Grand potential of free fermions on a three-dimensional net with coordination 3, 4 and 6 at T = 1

The infinite net has sites A to E in each cell (r₁,r₂,r₃). The bonds are A–B(−1,0,0), A–B(−1,−1,0), A–C, A–D(−1,−1,−1), A–E(0,0,−1), A–E(0,−1,−1), B–C, B–D, C–E, D–E and their translates, where a bare letter means cell 0. Spinless fermions hop with the one-particle matrix h, whose elements are −1 on every bond, with site energies 2 measured from the chemical potential. With Boltzmann's constant 1, bound W = 1 − T ln 2 − Ω, where Ω is the grand potential per site.

Bounds are rounded outwards (lower ones down, upper ones up), and the gaps between them come from the printed numbers. The factor by which the site weights grow is rounded up to a multiple of 1/2.

Over h's eigenvalues ε, Ω = ⟨ε⟩/2 − T⟨ln 2cosh(ε/2T)⟩. So W is the mean of g(x) = ln cosh((1/2)√x) over the spectrum of x = h². As a sum of T ln(1 + x/ν²) over Matsubara frequencies ν, g has derivatives of alternating sign. The absolute entries of h map the site weights (5, 4, 3, 3, 4) to (32, 24, 19, 19, 24), at most 13/2 times as much, so x ≤ 169/4.

Summing the squares in a row of hᵏ gives the diagonal of h²ᵏ.
At A, h²: 2² + 6×1² = 10; h⁴: 10² + 6×4² + 2×2² + 12×1² = 216; h⁶: 44² + 4×22² + 2×20² + 2×12² + 12×6² + 22×2² = 5480; h⁸: 216² + 4×112² + 2×96² + 2×76² + 12×38² + 22×16² + 16×4² + 30×2² = 150152.
At B and E, h²: 2² + 4×1² = 8; h⁴: 8² + 4×4² + 2×2² + 10×1² = 146; h⁶: 32² + 2×22² + 2×19² + 2×12² + 10×6² + 10×2² + 18×1² = 3420.
At C and D, h²: 2² + 3×1² = 7; h⁴: 7² + 3×4² + 2² + 9×1² = 110; h⁶: 26² + 20² + 2×19² + 12² + 9×6² + 9×2² + 18×1² = 2320.

For k = 0, 1, …, the moments mₖ = ⟨xᵏ⟩ begin 1, 8, 728/5, 3392, 443264/5, 2486048, 366279104/5, 2240340096. The means of (169/4 − x)xᵏ begin 137/4, 962/5, 13798/5, 273296/5, 6297664/5, 158898536/5.

A Gauss, Radau or Lobatto rule replaces the spectrum by a few weighted nodes with the same moments up to order K, fixing none, one or both ends of x's range as nodes. The others are the roots of a polynomial that is orthogonal under the weight which vanishes at those ends. The rule integrates a Hermite interpolant of g, whose remainder has one sign, so rules with a node at 0 give lower bounds and the others upper bounds.
K = 1: Lobatto gives (137/169) g(0) + (32/169) g(169/4), so W ≥ 0.484.
   Gauss gives g(8), so W ≤ 0.779.
K = 2: Radau gives (51/91) g(0) + (40/91) g(91/5), so W ≥ 0.639.
   Radau gives 0.9350 g(3848/685) + 0.06504 g(169/4) ≈ 0.5435 + 0.1664, so W ≤ 0.710.
K = 3: Lobatto gives 0.49316 g(0) + 0.48067 g(6899/481) + 0.026170 g(169/4) ≈ 0 + 0.5878 + 0.0670, so W ≥ 0.654.
   Gauss, from the roots of 85x² − 2320x + 6184, gives 0.7650 g(2.994) + 0.23496 g(24.300) ≈ 0.2564 + 0.4179, so W ≤ 0.675.
K = 4: Radau, from the roots of 773x² − 28040x + 182576, gives 0.3878 g(0) + 0.46720 g(8.5057) + 0.144988 g(27.7685) ≈ 0 + 0.38207 + 0.28226, so W ≥ 0.6643.
   Radau, from the roots of 87119x² − 2032016x + 4395512, gives 0.7108 g(2.413) + 0.2781 g(20.91) + 0.01113 g(169/4) ≈ 0.1958 + 0.4459 + 0.0285, so W ≤ 0.6702.
K = 5: Lobatto, from the roots of x² − 31.539x + 168.28, gives 0.3453 g(0) + 0.4624 g(6.803) + 0.18673 g(24.736) + 0.005570 g(169/4) ≈ 0 + 0.31538 + 0.33621 + 0.01425, so W ≥ 0.6658.
   Gauss, from the roots of 29502x³ − 1386235x² + 15595024x − 22995160, gives 0.623632 g(1.73107) + 0.2897 g(14.77) + 0.086646 g(30.488) ≈ 0.12620 + 0.36202 + 0.17950, so W ≤ 0.6678.

Gaps are relative to the last row's midpoint, W ≈ 0.667, and some odd K are skipped.
K | W ≥ | W ≤ | gap/W
6 | 0.66669 | 0.66731 | 0.093%
7 | 0.66683 | 0.66704 | 0.031%
8 | 0.666906 | 0.666977 | 0.011%
10 | 0.6669278 | 0.6669357 | 0.0012%
12 | 0.66693088 | 0.66693182 | 0.00014%
13 | 0.66693113 | 0.66693148 | 5.2×10⁻⁵%
These rules and 14 exact moments took 0.7 s. The high-temperature series begins 1 − 91/120 + 53/45 − 58871/25200 ≈ −0.9167, with growing terms from the second on. Over a range of T, K = 8 gives:
T | W ≥ | W ≤
4 | 0.239176 | 0.239177
2 | 0.430223 | 0.430224
1 | 0.666906 | 0.666977
1/2 | 0.8702 | 0.8736
1/4 | 0.997 | 1.017

Now reverse the hopping's sign on the A–E(0,−1,−1) and D–E bonds.
At A, h²: 2² + 6×1² = 10; h⁴: 10² + 6×4² + 12×1² = 208; h⁶: 44² + 6×20² + 12×6² + 4×2² = 4784.
At B and E, h²: 2² + 4×1² = 8; h⁴: 8² + 4×4² + 10×1² = 138; h⁶: 32² + 2×20² + 2×17² + 10×6² + 2×2² + 18×1² = 2788.
At C and D, h²: 2² + 3×1² = 7; h⁴: 7² + 3×4² + 9×1² = 106; h⁶: 26² + 20² + 2×17² + 9×6² + 2×2² + 18×1² = 2004.
The moments become 1, 8, 696/5, 14368/5, 320544/5, 1492928, …, first differing at m₂. With the same K for both models, it takes K = 6 to prove that this raises Ω, by W ≤ 0.66654 against the old bound, W ≥ 0.66669.